Delsarte–Yudin bounds for 43 particles on the sphere S³ with the inverse-cube repulsion 1/r³

N = 43 classical particles lie on the unit sphere in ℝ⁴, and r is the chord between two. The energy E sums 1/r³ over all 903 pairs, and E₀ is its minimum.

Bounds are rounded outwards (lower ones down, upper ones up). Gaps come from the printed bounds.

With t = x·y = 1 − r²/2, a pair has f(t) = 1/(2 − 2t)^(3/2). The zonal polynomials of S³ are P₁ = t, P₂ = (4t² − 1)/3, P₃ = 2t³ − t, P₄ = (16t⁴ − 12t² + 1)/5, P₅ = (16t⁵ − 16t³ + 3t)/3, P₆ = (64t⁶ − 80t⁴ + 24t² − 1)/7, … By the addition theorem, each structure factor S_k = 1 + (2/43) Σ_pairs P_k(t) is a sum of squares. For h = Σ c_k P_k,
E = 924.5 c₀ − 21.5 h(1) + Σ_pairs (f − h) + 21.5 Σ_(k≥1) c_k S_k,
so E₀ ≥ 924.5 c₀ − 21.5 h(1) if h ≤ f and c₁, c₂, … ≥ 0.

Where should h touch f? The uniform moments are ⟨t^j⟩ = 0, 1/4, 0, 1/8, 0, 5/64, 0, 7/128, … If S₁ to S_m vanished, a particle's 42 partners would have Σ t^j = 43⟨t^j⟩ − 1 = −1, 39/4, −1, 35/8, −1, 151/64, −1, 173/128, … up to j = m. Rule m, the Gauss or Radau quadrature for these sums, puts w partners at each root t of a polynomial. As f's derivatives are nonnegative, its Hermite interpolant there is an h ≤ f. Each has c_k ≥ 0, and proves E₀ ≥ 21.5 Σ w f. The last column is the rule's own 1 + Σ w P_(m+1)(t), which no real configuration can make negative. All entries are calculated from the unrounded t and w.
m | polynomial | t (w) | f(t) | lower bound | S_(m+1)
1 | 42t + 1 | −0.024 (42) | 0.3413 | 308 | −13
2 | (t + 1)(164t − 35) | −1 (8.21), 0.213 (33.79) | 0.1250, 0.5068 | 390 | −14
3 | 152t² + 12t − 35 | −0.521 (20.32), 0.442 (21.68) | 0.1885, 0.8482 | 477.7 | −6.6
4 | (t + 1)(210t² − 46t − 35) | −1 (2.82), −0.313 (22.51), 0.532 (16.67) | 0.1250, 0.2350, 1.105 | 517.2 | −6.3
5 | 58t³ + 12t² − 25t − 2 | −0.732 (9.51), −0.078 (20.01), 0.603 (12.48) | 0.1552, 0.3158, 1.413 | 546.6 | −2.8
6 | (t + 1)(368t³ − 18t² − 138t + 3) | −1 (1.14), −0.599 (11.92), 0.022 (17.94), 0.627 (11) | 0.1250, 0.1748, 0.3654, 1.550 | 555.31 | −0.88
7 | 208t⁴ + 160t³ − 96t² − 60t + 3 | −0.909 (2.49), −0.538 (11.71), 0.047 (17.07), 0.631 (10.73) | 0.1341, 0.1853, 0.3799, 1.575 | 556.50 | 4.4
At m = 8, the rule has a root outside (−1, 1). Rule 7 has S₉ = 3.8, S₁₀ = −2.6, S₁₁ = 0.19, S₁₂ = 1.4, S₁₃ = 0.74.

For an explicit h of degree 5, round the nodes to −0.7, −0.7, −0.1, −0.1, 0.6, 0.6 (doubled where h is tangent). Calculated unrounded and shown to 4 decimals, f's divided differences are
order 0: 0.1595, 0.1595, 0.3065, 0.3065, 1.3975, 1.3975
order 1: 0.1407, 0.2449, 0.4179, 1.5587, 5.2408
order 2: 0.1736, 0.2883, 1.6297, 5.2601
order 3: 0.1911, 1.0319, 5.1863
order 4: 0.6467, 3.1957
order 5: 1.9608
h = 0.1595 + 0.1407(t + 0.7) + 0.1736(t + 0.7)² + 0.1911(t + 0.7)²(t + 0.1) + 0.6467(t + 0.7)²(t + 0.1)² + 1.9608(t + 0.7)²(t + 0.1)²(t − 0.6)
= 0.3499 + 0.4545t + 0.2667t² + 0.8729t³ + 2.6075t⁴ + 1.9608t⁵
= 0.7425 + 1.5037 P₁ + 1.6668 P₂ + 1.4169 P₃ + 0.8148 P₄ + 0.3676 P₅.
Here f − h = (t + 0.7)²(t + 0.1)²(t − 0.6)² f⁽⁶⁾(ξ)/720 ≥ 0, h(1) = 6.5123 and E₀ ≥ 546.

Rule 7 violates S₁₀ ≥ 0. Linear programs go further, with h ≤ f proved in interval arithmetic.
degree | k > 7 held at S_k ≈ 0 | nearest shells t (w) with w ≥ 0.01, uncertified | lower bound | next S_k ≤ −0.002 (k ≤ 24) | seconds
10 | 10 | −0.479 (9.66), 0.055 (16.59), 0.631 (10.67) | 556.68 | S₁₁ = −2.4 | 0.05
11 | 10, 11 | −0.244 (5.96), 0.083 (14.34), 0.633 (10.55) | 556.96 | S₁₂ = −0.68 | 0.07
12 | 10, 11, 12 | −0.18 (6.69), 0.097 (12.99), 0.633 (10.52) | 557.04 | S₁₅ = −0.29 | 0.08
15 | 10, 11, 12, 15 | −0.178 (6.72), 0.097 (12.93), 0.633 (10.52) | 557.04 | S₁₉ = −0.26 | 0.09
24 | 10, 11, 12, 19, 24 | −0.171 (6.74), 0.098 (12.79), 0.633 (10.51) | 557.04 | – | 0.1

The best of 1000 numerical descents has, numerically, 11 kinds of site, with t from −1 to 0.678. Its verified energy gives 557.04 ≤ E₀ ≤ 559.90. Relative to the upper bound, the gap is 45% at degree 1, 30% at 2, 15% at 3, 7.6% at 4, 2.4% at 5, 0.82% at 6, 0.61% at 7, 0.58% at 10, 0.53% at 11, 0.51% at 12, 0.51% at 15 and 0.51% at 24.

Of the remaining gap of 2.86, Σ (f − h) supplies 37.0% (all shares are uncertified, and from unrounded values). Here the trial's pairs are assigned to the relaxed optimum's nearest shell in t:
r | partners, relaxed | partners, trial | share of gap
0.857 | 10.5 | 10.51 | 30.6%
1.343 | 12.8 | 12.56 | 5.9%
1.530 | 6.74 | 7.02 | under 0.1%
1.715 | 0.27 | 1.67 | under 0.1%
1.792 | 9.92 | 9.07 | 0.4%
1.926 | 0.81 | 0.33 | 0.1%
1.992 | 0.82 | 0 | 0%
2.000 | 0.12 | 0.84 | under 0.1%
The S_k supply 63.0%, with 5.6% from those that the next table leaves out. Forbidding P_k at degree 24 adds the last column to the relative gap. A 0 means zero within the solvers' tolerance.
k | c_k | relaxed S_k | trial S_k | share of gap | loss
1 | 1.70 | 0 | 7.3×10⁻¹⁰ | under 0.1% | 72%
2 | 2.04 | 0 | 6.3×10⁻⁶ | under 0.1% | 40%
4 | 1.36 | 0 | 0.016 | 16.2% | 13%
5 | 0.791 | 0 | 0.00098 | 0.6% | 6.4%
6 | 0.342 | 0 | 0.044 | 11.3% | 1.4%
7 | 0.0872 | 0 | 0.29 | 19.2% | 0.13%
8 | 0 | 5.1 | 5.0 | 0% | 0
9 | 0 | 1.4 | 0.33 | 0% | 0
10 | 0.0148 | 0 | 0.90 | 10.1% | 0.067%

No slack term can exceed the gap, so a ground state has every r ≥ 0.5 (by interval bounds on the last f − h; the trial's least is 0.802) and S₁ ≤ 2.86/(21.5c₁) ≤ 0.079, or |Σx| ≤ 1.9.